Lehmann's bounds on three ³Σu⁺ levels of two electrons on six charges 2/3 (line, R = 2.5 bohr)

Two electrons move in the continuum around fixed point charges: X(1), X(2), X(3), X(4), X(5) and X(6) lie on a line in that order, with spacing R, where R = 2.5. In atomic units Ĥ = h₁ + h₂ + 1/r₁₂, with h = −∇²/2 − (2/3)/r_X(1) − (2/3)/r_X(2) − (2/3)/r_X(3) − (2/3)/r_X(4) − (2/3)/r_X(5) − (2/3)/r_X(6). Energies omit the Coulomb energy among the centres, 5·(4/9)/2.5 + 4·(4/9)/5 + 3·(4/9)/7.5 + 2·(4/9)/10 + (4/9)/12.5 ≈ 1.547. The point group is D∞h, of whose rotations about the z axis only multiples of 45° are used to sort the states. In the sector ³Σu⁺ (transforming like z), the levels are E₀ ≤ E₁ ≤ …, with each multiplet counted once. Enclose the lowest few together.

Energy bounds are rounded outwards (lower ones and ρ down, upper ones up), and certified gaps are rounded up. Heights above E₀ and their percentages come from the printed bounds.

The states of h below −0.382 are counted by the eigenvalues above 1 of its Birman–Schwinger kernel. Expanding that in 1224 Sturmians, with a bound on the rest, shows that eigenvalue number 24 is at most 0.995, so there are only 23: 5×σg + 4×σu + 3×πu + 2×πg + δg + δu. Gaussian orbitals |i⟩ approximate those, and σu + σg more allow for correlation. Bounds on their residuals prove h ≥ Σ eᵢ|i⟩⟨i| − 0.382(1 − P), where P projects on all 25. These are the main ones used below, with their radius about the centre of charge, their mean inverse distance from each kind of centre (which shows where they sit) and their e:

orbital | √⟨r²⟩ | ⟨1/r_X(1)⟩ | ⟨1/r_X(2)⟩ | ⟨1/r_X(3)⟩ | e
1σg | 2.59 | 0.18 | 0.34 | 0.58 | −1.1502
1σu | 3.87 | 0.24 | 0.44 | 0.38 | −1.0445
2σg | 4.62 | 0.30 | 0.39 | 0.33 | −0.9250
2σu | 5.12 | 0.35 | 0.28 | 0.36 | −0.7922
3σg | 5.9 | 0.36 | 0.31 | 0.25 | −0.6449
3σu | 6.0 | 0.27 | 0.33 | 0.32 | −0.5267
4σu | 5.9 | 0.18 | 0.20 | 0.22 | −0.4855

Without repulsion a configuration has its bare energy, the sum of its e. A state with an electron outside P is only known to lie above −1.1502 − 0.382 = −1.5322, a ceiling on every bound from these orbitals. Bazley's projection restores part of the repulsion: by Cauchy–Schwarz, 1/r₁₂ is at least the operator that is (Q r₁₂ Q)⁻¹ on a set Q of configurations and 0 elsewhere, so that replacement lowers every level.

Alone in Q, a configuration is lifted by 1/⟨r₁₂⟩, which is less than its true ⟨1/r₁₂⟩, while the others stay at their bare energies. The lowest few are:

sector | configuration | bare | ⟨r₁₂⟩ | bare + 1/⟨r₁₂⟩ | ⟨1/r₁₂⟩
³Σu⁺ | 1σg 1σu | −1.1502 − 1.0445 = −2.1947 | 5.238 | −2.00 | 0.223
³Σu⁺ | 1σu 2σg | −1.0445 − 0.9250 = −1.9695 | 6.633 | −1.82 | 0.200
³Σu⁺ | 1σg 2σu | −1.1502 − 0.7922 = −1.9424 | 5.234 | −1.75 | 0.236
³Σu⁺ | 2σg 2σu | −0.9250 − 0.7922 = −1.7172 | 7.541 | −1.58 | 0.187
³Σu⁺ | 1σu 3σg | −1.0445 − 0.6449 = −1.6894 | 6.264 | −1.53 | 0.215
³Σu⁺ | 1σg 3σu | −1.1502 − 0.5267 = −1.6769 | 5.817 | −1.50 | 0.232
³Σu⁺ | 1σg 4σu | −1.1502 − 0.4855 = −1.6357 | 6.081 | −1.47 | 0.193

That projection supplies a ρ ≤ Eₙ. Take the lowest n Ritz functions ψ of K correlated Gaussians, with upper bounds λ and residuals r = (Ĥ − λ)ψ. If their matrix of (Ĥ − x)(Ĥ − ρ) has k negative eigenvalues, then at least k levels lie between x and ρ, so Eₙ₋ₖ > x. That is Lehmann's bound. Even with half its kinetic energy, h is certified to stay above −1.61. So with T the electrons' kinetic energy and any s > 0, Ĥ + c ≥ (T + s)/2 for c = 3.22 + s/2. Dividing the product by Ĥ + c gives a weighted bound, in which (ρ + c)μ takes the place of ‖r‖² when x is near λ, for a certified μ ≥ 2⟨r|(T + s)⁻¹|r⟩. For comparison, "one by one" estimates the gap from applying that to single functions from the top down, each taking as its ρ the better of the result for the level above and Bazley's bound on it.

³Σu⁺ has 6·5 (σg⊗σu) + 3·2 (πu⊗πg) + 1·1 (δg⊗δu) = 37 configurations. With Q made from the lowest orbitals:

orbitals | size of Q | E₀ ≥ | E₁ ≥ | E₂ ≥ | E₃ ≥
2 | 1 | −2.0038 | −1.9695 | −1.9424 | −1.7172
3 | 2 | −2.0014 | −1.9424 | −1.7948 | −1.7172
4 | 4 | −1.9999 | −1.7913 | −1.7346 | −1.6894
7 | 6 | −1.9997 | −1.7885 | −1.7334 | −1.6769
11 | 13 | −1.9992 | −1.7877 | −1.7296 | −1.6357
23 | 27 | −1.9989 | −1.7871 | −1.7290 | −1.5470
24 | 32 | −1.9989 | −1.7871 | −1.7289 | −1.5469
25 | 37 | −1.9988 | −1.7868 | −1.7288 | −1.5463

Take n = 3, ρ = −1.547, s = 0.5 and c = 3.47. In brackets is each Ritz value's gap to its weighted lower bound, with both rounded outwards:

K | λ₀ | λ₁ | λ₂ | seconds
12 | −1.981 (0.124) | −1.762 (0.307) | −1.704 (0.322) | 0.4
24 | −1.9919 (0.0369) | −1.776 (0.103) | −1.717 (0.145) | 0.9
48 | −1.9949 (0.0081) | −1.7808 (0.0271) | −1.7228 (0.0403) | 2.6
96 | −1.9955 (0.0016) | −1.7820 (0.0043) | −1.7242 (0.0071) | 9.6
192 | −1.99571 (0.00018) | −1.78221 (0.00049) | −1.72453 (0.00081) | 38
384 | −1.995730 (0.000020) | −1.782231 (0.000056) | −1.724559 (0.000093) | 160

At K = 384, the certified gaps compare with the estimates from the matrix's diagonal alone:

level | ‖r‖²/(ρ − λ) | unweighted gap | μ(ρ + c)/(ρ − λ) | weighted gap | one by one
E₀ | 0.00545/0.448730 ≈ 0.012 | 0.013 | 4.36×10⁻⁶·1.923/0.448730 ≈ 1.9×10⁻⁵ | 0.000020 | 3.4×10⁻⁵
E₁ | 0.00551/0.235231 ≈ 0.023 | 0.024 | 6.77×10⁻⁶·1.923/0.235231 ≈ 5.5×10⁻⁵ | 0.000056 | 0.00021
E₂ | 0.00663/0.177559 ≈ 0.037 | 0.038 | 8.47×10⁻⁶·1.923/0.177559 ≈ 9.2×10⁻⁵ | 0.000093 | 9.2×10⁻⁵

level | leading configurations (uncertified) | best enclosure | height above E₀
E₀ | 1σg 1σu 91%, 1σu 2σg 7% | [−1.995750, −1.995730] | —
E₁ | 1σu 2σg 78%, 2σg 2σu 7% | [−1.782287, −1.782231] | [0.213443, 0.213519] (±0.018%)
E₂ | 1σg 2σu 84%, 1σu 2σg 6% | [−1.724652, −1.724559] | [0.271078, 0.271191] (±0.021%)